Ground state of 3 logarithmic charges on the interval (−1, 1) beside 3 fixed charges

3 classical unit charges move on the interval (−1, 1), with the pair energy −ln|x − x′|. Each also has the energy U(x) = −ln|x + 1| − (3/2) ln|x| − 3 ln|x − 1|, from a charge 1 fixed at −1, a charge 3/2 fixed at 0 and a charge 3 fixed at 1. Find the lowest energy E₀, and how many charges lie on each side of 0.

Bounds, including the cost of any other n, are rounded outwards (lower ones down, upper ones up). Gaps come from the printed bounds.

With the order fixed, and the number n of charges left of 0, every term is convex, so the energy lies above its tangent plane and a stationary point is that sector's minimum. Following Stieltjes, let y = Π(x − x_i). The force on x_i from the other mobile charges is y″/(2y′), and must equal U′ = −1/(x + 1) − (3/2)/x − 3/(x − 1). So (x³ − x)y″ + (11x² + 4x − 3)y′ vanishes at all 3 zeros of y, and is a multiple of y. The leading power fixes the factor as 39x + λ, with λ still free.

Moving 39xy to the left leaves a tridiagonal eigenvalue problem for λ:
1 ↦ −39x
x ↦ −28x² + 4x − 3
x² ↦ −15x³ + 8x² − 8x
x³ ↦ 12x³ − 15x²
The leading minors of λ minus this matrix, by the three-term recursion, are
λ
λ² − 4λ − 117
λ³ − 12λ² − 309λ + 936
λ⁴ − 24λ³ − 390λ² + 5544λ + 15093

The last has 4 real roots. Each gives a y with a different n, as isolating its zeros in interval arithmetic shows, so every sector is covered. Σx and E use the unrounded zeros.
λ | Σx | zeros | n | E, at least
−16.533 | −1.902 | −0.894, −0.661, −0.347 | 3 | 5.0153
−2.386 | −0.959 | −0.865, −0.561, 0.466 | 2 | 4.227607
12.629 | 0.042 | −0.807, 0.268, 0.58 | 1 | 6.5927
30.29 | 1.219 | 0.165, 0.397, 0.657 | 0 | 12.5124
Each sector attains its E, so 4.227607 ≤ E₀ ≤ 4.227608, with n = 2. Any other n costs at least 0.78 more. For n = 2, y ≈ x³ + 0.9591x² − 0.1799x − 0.2262.

Cluster bounds, for comparison. Averaging over all subsets of m charges, E is 6/(m(m − 1)) times the mean energy of a subset in the weaker field tU, with t = (m − 1)/2. The same equation gives a subset's minimum. The last column is the gap per pair, relative to the unit coupling.
m | t | best positions | minimum | factor | lower bound | gap
2 | 1/2 | −0.804, 0.459 | 1.17659 | 3 | 3.529 | 23%